A screened interlayer exciton

For layers 3 apart with screening length r₀ = 3, the attraction is modelled as v = ∫₀^∞ e^(−t) dt/√(r² + 9 + 9t²). In excitonic units the relative motion in the continuum plane has H = −½∇² + V, with V = −v. Enclose E, the lowest level with angular momentum m = 3.

Bounds are rounded outwards (lower ones down, upper ones up), and coefficients so as to lower each tangent and raise the parabola. Gaps and percentages come from the printed numbers.

On radial functions, with measure r dr, H = −½(d²/dr² + (1/r)d/dr) + 4.5/r² + V. Near 0, v ≈ 0.2515, and far out v ≈ 1/r − 13.5/r³. Since V ≥ −1/r, the Coulomb level with no nodes, n = 7/2, gives E ≥ −1²/(2·3.5²) = −2/49. V is convex in 1/r, so it lies above its tangent at r = 14, −0.00669 − 0.8509/r. Hence E ≥ −0.00669 − 0.8509²/(2·3.5²) ≥ −0.03625. V is concave in r², so it lies below the parabola −0.0785 + 0.0000772r² that touches at r = 18. Its frequency is ω = √0.0001544, so E ≤ −0.0785 + 4ω ≤ −0.0287.

The positive function ψ = r³ (r + 1.8)^(0.45) exp(−0.266r) has
  Hψ/ψ = V − 0.035378 + 0.056/r + 0.9947/(r + 1.8) + 0.12375/(r + 1.8)².
Interval arithmetic shows that this exceeds −0.0355 everywhere, so by Barta's theorem E does too.
Some values, each from the unrounded v:
r | r·v | V | tangent | parabola | Hψ/ψ
0.5 | 0.125 | −0.249 | −1.71 | −0.0785 | 0.283
2 | 0.440 | −0.220 | −0.432 | −0.0782 | 0.0431
4 | 0.682 | −0.171 | −0.219 | −0.0773 | −0.0168
8 | 0.866 | −0.108 | −0.113 | −0.0736 | −0.0339
10 | 0.904 | −0.0904 | −0.0918 | −0.0708 | −0.0350
20 | 0.970 | −0.0485 | −0.0492 | −0.0476 | −0.0352
40 | 0.992 | −0.0248 | −0.0280 | 0.0450 | −0.0349
80 | 0.998 | −0.0125 | −0.0173 | 0.416 | −0.0350

Temple's E ≥ ⟨H⟩ − variance/(ρ − ⟨H⟩) needs a floor ρ under all but one level of m = 3. The tangent at r = 22, with n = 9/2, gives −0.00209 − 0.9292²/(2·4.5²) ≥ −0.02341. That is used as ρ. The trial φ = r³ (1 + 0.29r)exp(−0.29r) has Hφ = r³ (0.3364 − 0.0121945r)exp(−0.29r) + Vφ, so ⟨H⟩ ≈ 0.028033 − 0.063097 = −0.035064, the first term being kinetic, with variance 2.67e-7. Subtracting 2.67e-7/0.0117 gives E ≥ −0.03509.

Lehmann's and Ritz's bounds from r³ (1 + αr)exp(−αr), with a geometric sequence of α chosen afresh in each row. The moments (uncertified) are Ritz's, and the variance is that of the mixture with the highest Temple bound. Gaps are relative to the binding at the best upper bound.
functions | first α | ratio | ⟨r⟩ | ⟨v⟩ | variance | lower | upper | gap/binding | seconds, given the α
1 | 0.29 | – | 16.6 | 0.0631 | 2.7e-7 | −0.035087 | −0.035063 | 6.8e-4 | 0.007
2 | 0.28 | 1.2 | 16.6 | 0.0632 | 4.5e-8 | −0.0350722 | −0.0350687 | 1.0e-4 | 0.009
3 | 0.28 | 1.3 | 16.6 | 0.0631 | 2.3e-8 | −0.0350708 | −0.0350694 | 4.0e-5 | 0.009
5 | 0.2 | 1.3 | 16.7 | 0.0631 | 1.0e-8 | −0.03507023 | −0.03506949 | 2.1e-5 | 0.01
8 | 0.2 | 1.2 | 16.7 | 0.0631 | 3.6e-12 | −0.03506960178 | −0.03506960147 | 8.8e-9 | 0.02

So −0.03506960178 ≤ E ≤ −0.03506960147. Half of the variance comes from r < 8.2 with one function, and from r < 9.0 with 8. Relative to the binding energy, the earlier lower bounds fall short of the best upper one by 16% (Coulomb), 3.4% (tangent) and 1.2% (Barta).

Varying r₀:
r₀ | tangent | parabola | lower | upper
1.05 | −0.03832 | −0.03 | −0.037350 | −0.037349
2.1 | −0.03731 | −0.0293 | −0.036214 | −0.036213
3 | −0.03625 | −0.0287 | −0.035070 | −0.035069
4.2 | −0.03475 | −0.0279 | −0.033528 | −0.033527
8.4 | −0.03009 | −0.0248 | −0.028909 | −0.028908